# Bounds from the two-particle reduced Hamiltonian: 3 electrons in 3 orbitals of the radical N=C1[CH]N1

The radical C₂H₃N₂ (SMILES N=C1[CH]N1, with its heavy atoms numbered from the left). Bond lengths in Å: C3–N4 1.41; C2–N4 1.48. We keep 3 electrons in 3 localized ROHF/cc-pVDZ orbitals of the doublet, and freeze the other 26. Filled in the mean field: 1 = σ(C2–N4). Half filled: 2 = π*(C3–N4). Empty: 3 = σ*(C2–N4).

H = Σ h_pq E_pq + ½ Σ (pq|rs) (E_pq E_rs − δ_qr E_ps), where E_pq = a†_p↑ a_q↑ + a†_p↓ a_q↓. It is defined by these rounded integrals, in units of 10 millihartree, with h_pq = h_qp and (pq|rs) = (qp|rs) = (rs|pq). Any others are zero.
h11 = −174, h22 = −103, h33 = −88, h12 = 2, h13 = 5, h23 = −1
(11|11) = 67, (11|22) = 35, (11|33) = 62, (22|22) = 46, (22|33) = 35, (33|33) = 64
(12|12) = 1, (13|13) = 15, (23|23) = 1
(11|12) = −3, (11|13) = −4, (11|23) = 1, (22|12) = 2, (22|13) = −2, (33|12) = −3, (33|13) = 2
(12|13) = 1, (13|23) = −2

Proved bounds are rounded outwards, and the gaps between them come from the printed numbers. Means, estimates and other approximate numbers below are rounded one at a time, so a list of them can miss its exact total in the last digit, and one that shows as zero may just be small. The bounds and gains that are used to compare choices come from unrounded coefficients, so a proof with rounded ones can differ from them. Choices that are combined are tuned again together, so their gains do not simply add.

The aim is to bound the lowest energy E of 3 electrons from below, with a proof that diagonalizes only a two-particle matrix.

## A trial state

H is small enough to diagonalize numerically, so we use the ground state and its energy to choose a short trial state, allowing up to nine configurations and 36 determinants in all. For an upper bound, mix these configurations, where |2↑0⟩ means a†_1↑ a†_1↓ a†_2↑ acting on the vacuum, and so on:
φ1 = |2↑0⟩
φ2 = |0↑2⟩
The determinant |2↑0⟩ has the energy −2·174 − 103 + 67 + 2·35 − 1 = −315. By the Slater–Condon rules, the lower triangle of ⟨φi|H + 315|φj⟩ is
φ1: 0
φ2: 15, 169
Take ψ = 10 φ1 − φ2. Then ⟨ψ|H + 315|ψ⟩ = −131 and ⟨ψ|ψ⟩ = 101, so E ≤ −315 − 131/101 ≤ −316.29.

## Putting every pair in the lowest pair state

Each of N particles belongs to N − 1 pairs, so H is the sum over all pairs of M/(N − 1), where M = h(1) + h(2) + (N − 1) v(1, 2) is Coleman's reduced Hamiltonian for two particles, and v is the repulsion. If M's lowest eigenvalue is m, then M − m is a sum of projectors on pair states, each of which contributes the square of an operator that removes a pair. There are N(N − 1)/2 pairs, so E ≥ N m/2.

Write s12 for the singlet pair state of orbitals 1 and 2, t12 for their triplets, and so on. The diagonal of M is 2 h_pp + (N − 1)(pp|pp) for s_pp, and h_pp + h_qq + (N − 1)((pp|qq) ± (pq|pq)) for s_pq and t_pq. All eigenvalues below include the off-diagonal elements too, and were bounded in exact arithmetic.

With N = 3 electrons, the diagonal is
s11 −214, s12 −205, s13 −108, s22 −114, s23 −119, s33 −48
t12 −209, t13 −168, t23 −123
Its lowest singlet and triplet eigenvalues are at least −221.1 and −209.04, so E ≥ −1.5·221.1 = −331.65.

The same can be done with the 3 holes. The completely filled state has the energy −59. Holes repel each other as electrons do, and their one-particle matrix is minus the Fock matrix of that state, h′_pq = −h_pq − Σ_r (2 (pq|rr) − (pr|rq)):
h′11 = −71, h′22 = −81, h′33 = −154, h′12 = 3, h′13 = 1

With N = 3 holes, the diagonal is
s11 −8, s12 −80, s13 −71, s22 −70, s23 −163, s33 −180
t12 −84, t13 −131, t23 −167
Its lowest singlet and triplet eigenvalues are at least −186.03 and −167.14, so E ≥ −59 − 1.5·186.03 = −338.045.

Electrons do better, so go on with electrons. The bound is still about 15.4 below the upper bound.

## Limits on how the pairs can be distributed

From now on let s12 and t12 also stand for the mean numbers of electron pairs in those states, and n1 for the mean number of electrons in orbital 1. Counting pairs gives 2 n1 = 2 s11 + Σ_q (s1q + t1q), over q ≠ 1. The bound lets all 3 pairs sit in one state, which fermions can't do. None of these quantities can be negative:
- 1.5 − Σ s, summed over all singlet states, which is half the excess of the total spin squared over its least value.
- 1 − n_p + s_pp, 2 − n_p − n_q + 2 s_pq and 6 − 3 n_p − 3 n_q + 2 t_pq, from squaring the operators that add a pair of electrons (the Q condition).
- n_p − 2 s_pp, n_p + s_pq − t_pq and 3 n_p − 3 s_pq − t_pq, from squaring the operators that flip a spin in p, or move a particle from p to q without or with a spin matrix (the G condition).
Subtracting any positive multiples of them from H only lowers it, and changes only the diagonal of M and a constant. Subtracting x s_pq or x t_pq lowers that element by 2x, and subtracting x n_p lowers each element by x for each of its particles in p.

Optimizing all 25 quantities together shows that they could raise the bound to about −320.99 (computed, not proved), and we look for a short proof that comes close to that. We add a few quantities at a time, and stop when the rest would close little of the gap to the upper bound.

## Round 1

The bound so far would be reached by about these numbers of pairs, after sharing out any under 0.1 among the rest:
s11 = 2.74, s12 = 0.26
They imply n ≈ (2.87, 0.13, 0.00), against (1.98, 1.00, 0.02) in ψ. That puts more than two electrons in orbital 1. By itself a quantity can help only if it is negative for these numbers, and it can be used most heavily if it is nearly zero in ψ. Each table has a selection of the quantities not yet subtracted. Of those that are clearly negative, it has up to seven that are most negative compared with their effect on M, and any with Σ s. Of those that are clearly positive, it has the one that is smallest in ψ. The last column is what each quantity would add alone, with the best multiples (computed, not proved).

| quantity | for these numbers | in ψ | gain |
| --- | --- | --- | --- |
| 1.5 − Σ s | −1.50 | 0.00 | 9.0 |
| n1 − 2 s11 | −2.61 | 0.00 | 9.1 |
| 1 − n2 + s22 | 0.87 | 0.00 | 0.0 |
| 2 − n1 − n2 + 2 s12 | −0.48 | 0.01 | 0.3 |
| 6 − 3 n1 − 3 n2 + 2 t12 | −3.00 | 0.03 | 8.6 |
| 3 n2 − 3 s12 − t12 | −0.39 | 0.03 | 1.2 |
| 2 − n1 − n3 + 2 s13 | −0.87 | 0.00 | 9.0 |
| 6 − 3 n1 − 3 n3 + 2 t13 | −2.61 | 0.00 | 9.0 |

Optimizing these together, and leaving out those that add little, leads us to subtract
7(1.5 − Σ s) + 2.6(2 − n1 − n2 + 2 s12)

This leaves the constant 15.7 to pay, and the diagonal of M becomes
s11 −194.8, s12 −196.2, s13 −91.4, s22 −94.8, s23 −102.4, s33 −34
t12 −203.8, t13 −165.4, t23 −120.4
Its lowest singlet and triplet eigenvalues are at least −203.8 and −203.84, so E ≥ −1.5·203.84 − 15.7 = −321.46.

## Where the slack is

As we saw, all the quantities together give about −320.99. They only change the diagonal of M. The full D, Q and G conditions, whose squares also mix different orbitals, would give about −316.44 with the same limit on the spin (both computed, not proved).

The lower bound is at most 5.17 below the upper bound. Evaluating each nonnegative part in ψ shows where that slack lies.

| part | slack |
| --- | --- |
| 7(1.5 − Σ s) | 0.00 |
| 2.6(2 − n1 − n2 + 2 s12) | 0.03 |
| the pairs above the lowest eigenvalue of M | 5.14 |

## Result

So −321.46 ≤ E ≤ −316.29 is proved for this Hamiltonian. The window is 5.17 wide (about 52 millihartree). Diagonalizing in floating point gives E ≈ −316.43, which isn't part of the proof.

# The same method for 5 electrons in 4 orbitals of the radical [CH2]C(C)=O

The radical C₃H₅O (SMILES [CH2]C(C)=O, with its heavy atoms numbered from the left). Bond lengths in Å: C1–H5 1.08. We keep 5 electrons in 4 localized ROHF/6-31G orbitals of the doublet, and freeze the other 26. Filled in the mean field: 1 = sp(O), 2 = σ(C1–H5). Half filled: 3 = p(C1). Empty: 4 = σ*(C1–H5).

H = Σ h_pq E_pq + ½ Σ (pq|rs) (E_pq E_rs − δ_qr E_ps), where E_pq = a†_p↑ a_q↑ + a†_p↓ a_q↓. It is defined by these rounded integrals, in units of 10 millihartree, with h_pq = h_qp and (pq|rs) = (qp|rs) = (rs|pq). Any others are zero.
h11 = −235, h22 = −223, h33 = −176, h44 = −130, h24 = −10
(11|11) = 88, (11|22) = 20, (11|33) = 26, (11|44) = 19, (22|22) = 70, (22|33) = 45, (22|44) = 65, (33|33) = 49, (33|44) = 44, (44|44) = 65
(13|13) = 1, (23|23) = 4, (24|24) = 16, (34|34) = 2
(11|12) = 1, (11|14) = 1, (11|24) = 1, (22|24) = 1, (33|24) = 10, (44|24) = −2
(23|34) = 2

The aim is to bound the lowest energy E of 5 electrons from below, with a proof that diagonalizes only a two-particle matrix.

## A trial state

H is small enough to diagonalize numerically, so we use the ground state and its energy to choose a short trial state, allowing up to nine configurations and 36 determinants in all. For an upper bound, mix these configurations, where |22↑0⟩ means a†_1↑ a†_1↓ a†_2↑ a†_2↓ a†_3↑ acting on the vacuum, and so on:
φ1 = |22↑0⟩
φ2 = |20↑2⟩
The determinant |22↑0⟩ has the energy −2·235 − 2·223 − 176 + 88 + 70 + 4·20 + 2·26 + 2·45 − 1 − 4 = −717. By the Slater–Condon rules, the lower triangle of ⟨φi|H + 717|φj⟩ is
φ1: 0
φ2: 16, 177
Take ψ = 10 φ1 − φ2. Then ⟨ψ|H + 717|ψ⟩ = −143 and ⟨ψ|ψ⟩ = 101, so E ≤ −717 − 143/101 ≤ −718.41.

## Putting every pair in the lowest pair state

All eigenvalues below include the off-diagonal elements too, and were bounded in exact arithmetic.

With N = 5 electrons, the diagonal is
s11 −118, s12 −378, s13 −303, s14 −289, s22 −166, s23 −203, s24 −29, s33 −156, s34 −122, s44 0
t12 −378, t13 −311, t14 −289, t23 −235, t24 −157, t34 −138
Its lowest singlet and triplet eigenvalues are at least −378.55 and −378.41, so E ≥ −2.5·378.55 = −946.375.

The same can be done with the 3 holes. The completely filled state has the energy −426. Holes repel each other as electrons do, and their one-particle matrix is minus the Fock matrix of that state, h′_pq = −h_pq − Σ_r (2 (pq|rr) − (pr|rq)):
h′11 = 18, h′22 = −87, h′33 = −96, h′44 = −173, h′12 = −1, h′14 = −1, h′24 = −9

With N = 3 holes, the diagonal is
s11 212, s12 −29, s13 −24, s14 −117, s22 −34, s23 −85, s24 −98, s33 −94, s34 −177, s44 −216
t12 −29, t13 −28, t14 −117, t23 −101, t24 −162, t34 −185
Its lowest singlet and triplet eigenvalues are at least −223.75 and −185.59, so E ≥ −426 − 1.5·223.75 = −761.625.

Holes do better, so go on with holes. The bound is still about 43.2 below the upper bound.

## Limits on how the pairs can be distributed

From now on let s12 and t12 also stand for the mean numbers of hole pairs in those states, and n1 for the mean number of holes in orbital 1. Counting pairs gives 2 n1 = 2 s11 + Σ_q (s1q + t1q), over q ≠ 1. None of these quantities can be negative:
- 1.5 − Σ s, summed over all singlet states, which is half the excess of the total spin squared over its least value.
- 1 − n_p + s_pp, 2 − n_p − n_q + 2 s_pq and 6 − 3 n_p − 3 n_q + 2 t_pq, from squaring the operators that add a pair of holes (the D condition).
- n_p − 2 s_pp, n_p + s_pq − t_pq and 3 n_p − 3 s_pq − t_pq, from squaring the operators that flip a spin in p, or move a particle from p to q without or with a spin matrix (the G condition).
Subtracting x s_pq or x t_pq lowers that element by 2x, and subtracting x n_p lowers each element by x for each of its particles in p.

Optimizing all 45 quantities together shows that they could raise the bound to about −721.95 (computed, not proved), and we look for a short proof that comes close to that.

## Round 1

The bound so far would be reached by about these numbers of pairs, after sharing out any under 0.1 among the rest:
s44 = 3
They imply n ≈ (0.00, 0.00, 0.00, 3.00), against (0.00, 0.02, 1.00, 1.98) in ψ. That puts more than two holes in orbital 4. The last column is what each quantity would add alone, with the best multiples (computed, not proved).

| quantity | for these numbers | in ψ | gain |
| --- | --- | --- | --- |
| 1.5 − Σ s | −1.50 | 0.00 | 28.6 |
| 1 − n3 + s33 | 1.00 | 0.00 | 0.0 |
| n4 − 2 s44 | −3.00 | 0.00 | 37.4 |
| 2 − n1 − n4 + 2 s14 | −1.00 | 0.02 | 22.0 |
| 6 − 3 n1 − 3 n4 + 2 t14 | −3.00 | 0.06 | 35.3 |
| 2 − n2 − n4 + 2 s24 | −1.00 | 0.00 | 15.2 |
| 6 − 3 n2 − 3 n4 + 2 t24 | −3.00 | 0.00 | 38.1 |
| 2 − n3 − n4 + 2 s34 | −1.00 | 0.01 | 10.2 |

Optimizing these together, and leaving out those that add little, leads us to subtract
12.8(6 − 3 n2 − 3 n4 + 2 t24)

This leaves the constant 76.8 to pay, and the diagonal of M becomes
s11 212, s12 9.4, s13 −24, s14 −78.6, s22 42.8, s23 −46.6, s24 −21.2, s33 −94, s34 −138.6, s44 −139.2
t12 9.4, t13 −28, t14 −78.6, t23 −62.6, t24 −136.4, t34 −146.6
Its lowest singlet and triplet eigenvalues are at least −147.09 and −147.19, so E ≥ −426 − 1.5·147.19 − 76.8 = −723.585.

## Round 2

The bound so far would be reached by about these numbers of pairs, after sharing out any under 0.1 among the rest:
s44 = 0.98, t34 = 2.02
They imply n ≈ (0.00, 0.00, 1.01, 1.99).

| quantity | for these numbers | in ψ | gain |
| --- | --- | --- | --- |
| 1.5 − Σ s | 0.52 | 0.00 | 0.0 |
| 2 − n3 − n4 + 2 s34 | −1.00 | 0.01 | 1.5 |
| n3 + s34 − t34 | −1.01 | 0.01 | 1.5 |

Optimizing these together with the ones subtracted earlier, and leaving out those that add little, leads us to subtract, in all,
26.4(1.5 − Σ s) + 14.9(n3 + s34 − t34)

This leaves the constant 39.6 to pay, and the diagonal of M becomes
s11 264.8, s12 23.8, s13 13.9, s14 −64.2, s22 18.8, s23 −47.1, s24 −45.2, s33 −71, s34 −168.9, s44 −163.2
t12 −29, t13 −42.9, t14 −117, t23 −115.9, t24 −162, t34 −170.1
Its lowest singlet and triplet eigenvalues are at least −170.97 and −171, so E ≥ −426 − 1.5·171 − 39.6 = −722.1.

## Where the slack is

As we saw, all the quantities together give about −721.95. They only change the diagonal of M. The full D, Q and G conditions, whose squares also mix different orbitals, would give about −718.69 with the same limit on the spin (both computed, not proved).

The lower bound is at most 3.69 below the upper bound.

| part | slack |
| --- | --- |
| 26.4(1.5 − Σ s) | 0.00 |
| 14.9(n3 + s34 − t34) | 0.15 |
| the pairs above the lowest eigenvalue of M | 3.54 |

## Result

So −722.10 ≤ E ≤ −718.41 is proved for this Hamiltonian. The window is 3.69 wide (about 37 millihartree). Diagonalizing in floating point gives E ≈ −718.63, which isn't part of the proof.

# The same method for one Ne–Ne σ bond and three lone pairs of Ne₂²⁺ at 1.29 Å

Ne₂²⁺, with its nuclei 1.29 Å apart along z. We keep 8 electrons in 6 localized RHF/cc-pVDZ orbitals, and freeze the other 10. Filled in the mean field: 1 = σ(Ne1–Ne2), 2 = px(Ne1), 3 = py(Ne1), 4 = py(Ne2). Empty: 5 = σ*(Ne1–Ne2), 6 = outer πy(Ne1–Ne2). Outer orbitals lie beyond the valence shells.

H = Σ h_pq E_pq + ½ Σ (pq|rs) (E_pq E_rs − δ_qr E_ps), where E_pq = a†_p↑ a_q↑ + a†_p↓ a_q↓. It is defined by these rounded integrals, in units of 5 millihartree, with h_pq = h_qp and (pq|rs) = (qp|rs) = (rs|pq). Any others are zero.
h11 = −1457, h22 = −1464, h33 = −1465, h44 = −1221, h55 = −1340, h66 = −813, h15 = −112, h34 = −6, h36 = 188, h46 = 46
(11|11) = 168, (11|22) = 144, (11|33) = 144, (11|44) = 144, (11|55) = 164, (11|66) = 117, (22|22) = 228, (22|33) = 205, (22|44) = 77, (22|55) = 147, (22|66) = 133, (33|33) = 228, (33|44) = 78, (33|55) = 147, (33|66) = 144, (44|44) = 228, (44|55) = 147, (44|66) = 97, (55|55) = 167, (55|66) = 117, (66|66) = 114
(12|12) = 6, (13|13) = 6, (14|14) = 6, (15|15) = 66, (16|16) = 3, (23|23) = 12, (25|25) = 7, (26|26) = 3, (35|35) = 7, (36|36) = 29, (45|45) = 7, (46|46) = 11, (56|56) = 2
(11|36) = −22, (11|46) = −11, (22|15) = 59, (22|34) = −1, (22|36) = −47, (22|46) = 2, (33|15) = 59, (33|34) = −2, (33|36) = −53, (33|46) = 3, (44|15) = −59, (44|34) = −2, (44|46) = −33, (55|34) = −1, (55|36) = −26, (55|46) = −14, (66|15) = 19, (66|34) = −1, (66|36) = −21, (66|46) = −2
(12|25) = 6, (13|14) = 1, (13|35) = 6, (13|56) = −2, (14|45) = −6, (14|56) = 1, (15|36) = −22, (15|46) = 14, (16|35) = −1, (16|56) = 1, (23|26) = −3, (34|36) = 1, (34|46) = 1, (35|56) = −2, (36|46) = −1, (45|56) = −1

The aim is to bound the lowest energy E of 8 electrons from below, with a proof that diagonalizes only a two-particle matrix.

## A trial state

H is small enough to diagonalize numerically, so we use the ground state and its energy to choose a short trial state, allowing up to nine configurations and 36 determinants in all. For an upper bound, mix these configurations, where |↑2↑2↓↓⟩ means a†_1↑ a†_2↑ a†_2↓ a†_3↑ a†_4↑ a†_4↓ a†_5↓ a†_6↓ acting on the vacuum, and so on:
φ1 = |222200⟩
φ2 = |022220⟩
φ3 = |↑2↑2↓↓⟩ − |↑2↓2↓↑⟩ − |↓2↑2↑↓⟩ + |↓2↓2↑↑⟩
φ4 = |220202⟩
φ5 = |↑22↑↓↓⟩ − |↑22↓↓↑⟩ − |↓22↑↑↓⟩ + |↓22↓↑↑⟩
φ6 = |220220⟩
φ7 = |222020⟩
φ8 = |202220⟩
φ9 = |020222⟩
The determinant |222200⟩ has the energy −2·1457 − 2·1464 − 2·1465 − 2·1221 + 168 + 228 + 228 + 228 + 4·144 + 4·144 + 4·144 + 4·205 + 4·77 + 4·78 − 2·6 − 2·6 − 2·6 − 2·12 = −7254. By the Slater–Condon rules, the lower triangle of ⟨φi|H + 7254|φj⟩ is
φ1: 0
φ2: 66, 263
φ3: 86, 84, 2520
φ4: 29, 0, 84, 872
φ5: −56, −54, 50, 0, 2564
φ6: 7, 6, −6, 2, 0, 189
φ7: 7, 6, 0, 0, 2, 0, 189
φ8: 7, 6, 0, 0, 0, 12, 0, 191
φ9: 0, 29, 86, 66, 0, 3, 0, 0, 1127
Take ψ = 100 φ1 − 22 φ2 − 3 φ3 − 3 φ4 + 2 φ5 − 3 φ6 − 3 φ7 − 3 φ8 + φ9. Then ⟨ψ|H + 7254|ψ⟩ = −203034 and ⟨ψ|ψ⟩ = 10573, so E ≤ −7254 − 203034/10573 ≤ −7273.20.

## Putting every pair in the lowest pair state

All eigenvalues below include the off-diagonal elements too, and were bounded in exact arithmetic.

With N = 8 electrons, the diagonal is
s11 −1738, s12 −1871, s13 −1872, s14 −1628, s15 −1187, s16 −1430, s22 −1332, s23 −1410, s24 −2146, s25 −1726, s26 −1325, s33 −1334, s34 −2140, s35 −1727, s36 −1067, s44 −846, s45 −1483, s46 −1278, s55 −1511, s56 −1320, s66 −828
t12 −1955, t13 −1956, t14 −1712, t15 −2111, t16 −1472, t23 −1578, t24 −2146, t25 −1824, t26 −1367, t34 −2140, t35 −1825, t36 −1473, t45 −1581, t46 −1432, t56 −1348
Its lowest singlet and triplet eigenvalues are at least −2191.73 and −2195.66, so E ≥ −4·2195.66 = −8782.64.

The same can be done with the 4 holes. The completely filled state has the energy −6697. Holes repel each other as electrons do, and their one-particle matrix is minus the Fock matrix of that state, h′_pq = −h_pq − Σ_r (2 (pq|rr) − (pr|rq)):
h′11 = −50, h′22 = −148, h′33 = −145, h′44 = −69, h′55 = −182, h′66 = −469, h′15 = −37, h′34 = 16, h′36 = 72, h′46 = 29

With N = 4 holes, the diagonal is
s11 404, s12 252, s13 255, s14 331, s15 458, s16 −159, s22 388, s23 358, s24 14, s25 132, s26 −209, s33 394, s34 20, s35 135, s36 −95, s44 546, s45 211, s46 −214, s55 137, s56 −294, s66 −596
t12 216, t13 219, t14 295, t15 62, t16 −177, t23 286, t24 14, t25 90, t26 −227, t34 20, t35 93, t36 −269, t45 169, t46 −280, t56 −306
Its lowest singlet and triplet eigenvalues are at least −609.11 and −320.1, so E ≥ −6697 − 2·609.11 = −7915.22.

Holes do better, so go on with holes. The bound is still about 642.0 below the upper bound.

## Limits on how the pairs can be distributed

From now on let s12 and t12 also stand for the mean numbers of hole pairs in those states, and n1 for the mean number of holes in orbital 1. Counting pairs gives 3 n1 = 2 s11 + Σ_q (s1q + t1q), over q ≠ 1. The bound lets all 6 pairs sit in one state, which fermions can't do. None of these quantities can be negative:
- 3 − Σ s, summed over all singlet states, which is half the excess of the total spin squared over its least value.
- 1 − n_p + s_pp, 2 − n_p − n_q + 2 s_pq and 6 − 3 n_p − 3 n_q + 2 t_pq, from squaring the operators that add a pair of holes (the D condition).
- n_p − 2 s_pp, n_p + s_pq − t_pq and 3 n_p − 3 s_pq − t_pq, from squaring the operators that flip a spin in p, or move a particle from p to q without or with a spin matrix (the G condition).
Subtracting x s_pq or x t_pq lowers that element by 3x, and subtracting x n_p lowers each element by x for each of its particles in p.

Optimizing all 103 quantities together shows that they could raise the bound to about −7374.79 (computed, not proved), and we look for a short proof that comes close to that.

## Round 1

The bound so far would be reached by about these numbers of pairs, after sharing out any under 0.1 among the rest:
s66 = 6
They imply n ≈ (0.00, 0.00, 0.00, 0.00, 0.00, 4.00), against (0.10, 0.00, 0.01, 0.00, 1.90, 1.99) in ψ. That puts more than two holes in orbital 6. The last column is what each quantity would add alone, with the best multiples (computed, not proved).

| quantity | for these numbers | in ψ | gain |
| --- | --- | --- | --- |
| 3 − Σ s | −3.00 | 0.00 | 289.0 |
| 1 − n6 + s66 | 3.00 | 0.00 | 0.0 |
| n6 − 2 s66 | −8.00 | 0.00 | 457.3 |
| 6 − 3 n1 − 3 n6 + 2 t16 | −6.00 | 0.01 | 393.9 |
| 6 − 3 n2 − 3 n6 + 2 t26 | −6.00 | 0.02 | 362.1 |
| 6 − 3 n3 − 3 n6 + 2 t36 | −6.00 | 0.00 | 330.7 |
| 6 − 3 n4 − 3 n6 + 2 t46 | −6.00 | 0.02 | 311.7 |
| 6 − 3 n5 − 3 n6 + 2 t56 | −6.00 | 0.01 | 283.4 |

Optimizing these together, and leaving out those that add little, leads us to subtract
427.8(1 − n6 + s66) + 234.6(n6 − 2 s66)

This leaves the constant 427.8 to pay, and the diagonal of M becomes
s11 404, s12 252, s13 255, s14 331, s15 458, s16 34.2, s22 388, s23 358, s24 14, s25 132, s26 −15.8, s33 394, s34 20, s35 135, s36 98.2, s44 546, s45 211, s46 −20.8, s55 137, s56 −100.8, s66 −85.4
t12 216, t13 219, t14 295, t15 62, t16 16.2, t23 286, t24 14, t25 90, t26 −33.8, t34 20, t35 93, t36 −75.8, t45 169, t46 −86.8, t56 −112.8
Its lowest singlet and triplet eigenvalues are at least −136.25 and −136.22, so E ≥ −6697 − 2·136.25 − 427.8 = −7397.3.

## Round 2

The bound so far would be reached by about these numbers of pairs, after sharing out any under 0.1 among the rest:
s34 = 0.2, s46 = 0.47, s66 = 1.04, t34 = 0.67, t36 = 0.73, t46 = 2.03, t56 = 0.86
They imply n ≈ (0.00, 0.00, 0.53, 1.12, 0.29, 2.06).

| quantity | for these numbers | in ψ | gain |
| --- | --- | --- | --- |
| 3 − Σ s | 1.29 | 0.00 | 0.0 |
| 1 − n4 + s44 | −0.12 | 1.00 | 0.0 |
| 2 − n3 − n6 + 2 s36 | −0.59 | 0.01 | 4.6 |
| 6 − 3 n3 − 3 n6 + 2 t36 | −0.31 | 0.00 | 0.3 |
| 2 − n4 − n6 + 2 s46 | −0.24 | 0.01 | 0.1 |
| n4 + s46 − t46 | −0.44 | 0.00 | 0.1 |
| 2 − n5 − n6 + 2 s56 | −0.34 | 0.00 | 0.2 |
| n5 + s56 − t56 | −0.57 | 0.00 | 0.2 |

Optimizing these together with the ones subtracted earlier, and leaving out those that add little, leads us to subtract, in all,
385.2(1 − n6 + s66) + 192.2(n6 − 2 s66) + 47.9(2 − n3 − n6 + 2 s36) + 26.8(6 − 3 n3 − 3 n6 + 2 t36)

This leaves the constant 641.8 to pay, and the diagonal of M becomes
s11 404, s12 252, s13 383.3, s14 331, s15 458, s16 162.3, s22 388, s23 486.3, s24 14, s25 132, s26 112.3, s33 650.6, s34 148.3, s35 263.3, s36 67.2, s44 546, s45 211, s46 107.3, s55 137, s56 27.3, s66 44.2
t12 216, t13 347.3, t14 295, t15 62, t16 144.3, t23 414.3, t24 14, t25 90, t26 94.3, t34 148.3, t35 221.3, t36 19.8, t45 169, t46 41.3, t56 15.3
Its lowest singlet and triplet eigenvalues are at least −18.12 and −18.17, so E ≥ −6697 − 2·18.17 − 641.8 = −7375.14.

## Where the slack is

As we saw, all the quantities together give about −7374.79. They only change the diagonal of M. The full D, Q and G conditions, whose squares also mix different orbitals, would give about −7274.48 with the same limit on the spin (both computed, not proved).

The lower bound is at most 101.94 below the upper bound.

| part | slack |
| --- | --- |
| 385.2(1 − n6 + s66) | 0.36 |
| 192.2(n6 − 2 s66) | 0.95 |
| 47.9(2 − n3 − n6 + 2 s36) | 0.40 |
| 26.8(6 − 3 n3 − 3 n6 + 2 t36) | 0.12 |
| the pairs above the lowest eigenvalue of M | 100.11 |

## Result

So −7375.14 ≤ E ≤ −7273.20 is proved for this Hamiltonian. The window is 101.94 wide (about 510 millihartree). Diagonalizing in floating point gives E ≈ −7273.59, which isn't part of the proof.